The best order of 9 unequal inverse-square repellers on a ring

9 classical particles move on a circle of radius 1: 5 of kind A (charge q = 1), 2 of kind B (charge q = 3), 1 of kind C (charge q = 6) and 1 of kind D (charge q = 9). A pair at chord distance r adds qq′/r². Find the order in the ground state, and enclose its energy E₀.

Bounds, including the cost of other orders, are rounded outwards (lower ones down, upper ones up), and the closest rival's energy down and its slack up. Percentages come from the printed bounds.

Clusters first. Each pair is best off diametrically opposite, which gives AA 10 × 0.25, AB 10 × 0.75, AC 5 × 1.5, AD 5 × 2.25, BB 1 × 2.25, BC 2 × 4.5, BD 2 × 6.75, CD 1 × 13.5. So E₀ ≥ 67. The sum of a triple's three such pair energies has the minimum (certified as below) AAA 1.000 (×10), AAB 2.250 (×20), AAC 4.000 (×10), AAD 5.693 (×10), ABB 4.779 (×5), ABC 8.311 (×10), ABD 11.722 (×10), ACD 20.250 (×5), BBC 14.763 (×1), BBD 20.250 (×1), BCD 31.919 (×2). Each pair lies in 7 triples, and dividing the total by 7 gives E₀ ≥ 82.32. The 126 clusters of 4, divided by 21, give 96.98. The 126 clusters of 5, divided by 35, give 112.03.

In a fixed cyclic order a pair's angle θ stays between 0 and 2π, and with r = 2 sin(θ/2) its energy has a second derivative of at least (1/8)qq′. Under shifts δ with Σqδ = 0, the pairs' Taylor terms ½ × (1/8)qq′(δ − δ′)² add up to (13/8)Σqδ², as Σq = 26. So trial angles with net torques G (per radian) bound their whole order by E ≥ E_trial − Σ (2/13)G²/q. Take AABACABAD at 0, 26, 60.9, 96.6, 140.9, 185.4, 221.5, 258.2, 309.8 degrees. For each later particle, a row gives the distance, the pair energy and the torque on that particle, each calculated from the angles.
A₁ | 0.45, 4.94042, 21.3993 | 1.014, 2.92019, 4.9674 | 1.493, 0.44846, 0.3996 | 1.885, 1.68915, 0.5998 | 1.998, 0.25056, −0.0118 | 1.87, 0.85765, −0.3249 | 1.552, 0.41511, −0.3374 | 0.848, 12.50381, −26.6928
A₂ | 0.6, 8.34037, 26.533 | 1.156, 0.74868, 1.0574 | 1.686, 2.11114, 1.3475 | 1.968, 0.25826, 0.0469 | 1.982, 0.76389, −0.104 | 1.796, 0.31, −0.1519 | 1.234, 5.90965, −7.5369
B₃ | 0.613, 7.98227, 24.7875 | 1.286, 10.89124, 12.9797 | 1.77, 0.95761, 0.5038 | 1.971, 2.31574, 0.3958 | 1.977, 0.76736, −0.1167 | 1.649, 9.92649, −6.8095
A₄ | 0.754, 10.55196, 25.9214 | 1.399, 0.5107, 0.5215 | 1.773, 0.95411, 0.4977 | 1.974, 0.25656, 0.0416 | 1.917, 2.44996, −0.7304
C₅ | 0.757, 10.46209, 25.5728 | 1.294, 10.75688, 12.6841 | 1.708, 2.0567, 1.253 | 1.991, 13.62747, 1.3242
A₆ | 0.62, 7.81209, 23.9719 | 1.187, 0.70993, 0.9629 | 1.769, 2.87546, 1.5161
B₇ | 0.63, 7.56718, 22.8142 | 1.393, 13.91274, 14.3318
A₈ | 0.87, 11.87798, 24.5708
particle | G | slack
A₁ | 0.0008 | 9.8×10⁻⁸
A₂ | 0.2073 | 0.0066
B₃ | −0.2402 | 0.0030
A₄ | −0.0073 | 8.2×10⁻⁶
C₅ | 0.0143 | 5.2×10⁻⁶
A₆ | 0.1823 | 0.0051
B₇ | −0.0254 | 3.3×10⁻⁵
A₈ | −0.1051 | 0.0017
D₉ | −0.0267 | 1.2×10⁻⁵
The rows' pair energies sum to 24.02535 + 18.44199 + 32.84071 + 14.72329 + 36.90314 + 11.39748 + 21.47992 + 11.87798. The minimum for AABACABAD is therefore in [171.673, 171.690].

trial for AABACABAD | lower | upper | gap/E₀
equal spacing | −425 | 182 | 354%
equilibrium rounded to 5° | 152 | 172 | 12%
equilibrium rounded to 1° | 171.14 | 171.71 | 0.33%
equilibrium rounded to 0.1° | 171.673 | 171.690 | 0.0099%
Measured from the final upper bound, the cluster bounds leave 61%, 52%, 44% and 35%.

The closest rival, AACABABAD, taken at 0, 26.8, 71.3, 115.6, 151.2, 186.1, 221.1, 257.5, 308.9, has the torques −0.155, 0.176, −0.13, −0.127, 0.135, 0.061, −0.07, −0.037, 0.146, so it can't go below its energy less its slack, 171.813 − 0.014 = 171.799. Certifying all 84 orders (up to rotation and reflection) at their equilibria, in interval arithmetic, took 0.2 s. The table has the lowest 14 and the highest two.
rank | order | spacings, each to the nearest degree | E, at least
1 | AABACABAD | 26, 35, 36, 44, 45, 36, 37, 52, 50 | 171.6896
2 | AACABABAD | 27, 44, 44, 36, 35, 35, 36, 51, 51 | 171.813
3 | AABADABAC | 26, 35, 36, 51, 52, 37, 36, 44, 43 | 171.894
4 | AABBACAAD | 26, 35, 46, 36, 44, 44, 27, 51, 50 | 172.008
5 | AAACABBAD | 26, 25, 43, 44, 36, 47, 37, 52, 50 | 172.142
6 | AABBADAAC | 25, 34, 47, 37, 52, 51, 27, 44, 43 | 172.256
7 | AABACBAAD | 26, 35, 36, 44, 57, 35, 26, 50, 50 | 172.467
8 | AABABACAD | 26, 35, 35, 35, 36, 44, 47, 53, 50 | 172.621
9 | AABABCAAD | 26, 35, 35, 35, 57, 44, 27, 51, 50 | 172.637
10 | AABADAABC | 26, 35, 36, 51, 50, 26, 35, 57, 43 | 172.659
11 | AAACBABAD | 26, 25, 43, 57, 35, 35, 36, 51, 50 | 172.676
12 | AABABADAC | 25, 34, 35, 35, 36, 51, 53, 47, 43 | 172.83
13 | AAABCABAD | 25, 25, 34, 57, 45, 36, 37, 51, 50 | 172.90
14 | AABAACBAD | 26, 35, 34, 25, 43, 58, 37, 52, 50 | 172.92
83 | AAAAABBDC | 24, 24, 23, 24, 33, 46, 65, 78, 42 | 179.37
84 | AAAAABCDB | 24, 23, 23, 24, 33, 57, 79, 64, 33 | 180.30
The first equilibrium's energy is at most 171.6897. So 171.6896 ≤ E₀ ≤ 171.6897, and the ground state is AABACABAD. Any inequivalent order costs at least 0.12 more, about 0.070% of E₀.